Making a bootstrap see the offset charge of a Cooper-pair box with Josephson energy −cos φ − 3 cos 2φ − sin 4φ

An island has H = 4(n − g)² + V in units of e²/2C, with V = −cos φ − 3 cos 2φ − sin 4φ and offset charge g = 0.1. The phase has period 2π, and n = −i d/dφ counts Cooper pairs, with no cut-off. Bound the ground energy E₀.

Bounds, including those on ε and the shift, are rounded outwards (lower ones down, upper ones up). Gaps and percentages come from the printed numbers.

The charging energy is 4n² − 0.8n + 0.04. With u = exp(iφ), n − g has the same commutators as n, so squares alone can't prove more than the ground energy at g = 0. But charges are integers, which makes P = n(n − 1) nonnegative.

The bound that ignores the offset is min ε, where ε is the local energy of any exp F at g = 0. Take
  F = 0.26 cos φ + 0.13 cos 2φ + 0.02 sin 4φ
  ∂F = −0.26 sin φ − 0.26 sin 2φ + 0.08 cos 4φ
  ε = −0.2832 − 0.2304 cos φ − 0.7848 cos 2φ − 0.0832 sin 2φ + 0.2704 cos 3φ − 0.0832 sin 3φ + 0.1352 cos 4φ + 0.28 sin 4φ + 0.0832 sin 5φ + 0.0832 sin 6φ − 0.0128 cos 8φ
A sum of squares proves ε ≥ −1.24, so E₀ ≥ −1.24. With more harmonics,
  F = 0.35 cos φ + 0.16 cos 2φ + 0.01 sin 2φ − 0.01 cos 3φ + 0.01 sin 4φ
  ε = −0.4556 − 0.0096 cos φ − 0.0256 sin φ − 0.1562 cos 2φ + 0.1088 sin 2φ + 0.088 cos 3φ − 0.028 sin 3φ + 0.162 cos 4φ − 0.3344 sin 4φ − 0.0384 cos 5φ + 0.0536 sin 5φ − 0.0014 cos 6φ + 0.0512 sin 6φ − 0.0048 sin 7φ − 0.0032 cos 8φ
Now ε ≥ −0.9, so E₀ ≥ −0.9.

Level L imposes ⟨O†O⟩ ≥ 0 on products of up to L of V's exponentials, or up to L − 1 and one charge, and ⟨O†PO⟩ ≥ 0 on products of up to L − 1. The duals are checked exactly. The gap is the distance to the best upper bound, relative to the shift E₀(g) − E₀(0) ≈ 0.0293.

L | free moments | lower bound without P | with P | gap | seconds
1 | 22 | −0.774 | −0.774 | 11 | 0.02
2 | 68 | −0.4890 | −0.4626 | 0.11 | 0.3
3 | 116 | −0.4886576 | −0.4593443 | 9.5×10⁻⁵ | 2
4 | 164 | −0.488657545 | −0.459341509 | 3.4×10⁻⁸ | 11

A trial state with |n| ≤ 30 gives E₀ ≤ −0.459341508. At g = 0, the last bound without P and a similar trial state put E₀(0) in [−0.488657545, −0.488657544], so the shift lies in [0.029316035, 0.029316037]. At level 2 the heaviest term with P is about 0.71 O†PO, with O ≈ 1 + 0.1i + 0.1u − 0.1iu − 0.2u⁻¹ − 0.1u² − 0.1u⁻², rounded to tenths and without any smaller terms.

kept at level 3 (selected cases) | lower bound | part of the full gain
no P | −0.48866 | 0%
only ⟨P⟩ ≥ 0 | −0.48866 | 0%
⟨O†PO⟩ with up to one exponential | −0.46213 | 90.5%
everything | −0.45935 | 100%

The last optimum without P has ⟨n⟩ = g and ⟨n(n − 1)⟩ = 0.049, so ⟨P⟩ ≥ 0 by itself doesn't exclude it.

As the offset varies:

g | E₀, from level 3 and a trial state
0.2 | [−0.375007, −0.374996]
0.3 | [−0.249568, −0.249522]
0.4 | [−0.12001, −0.11910]
0.5 | [−0.0661, −0.0574]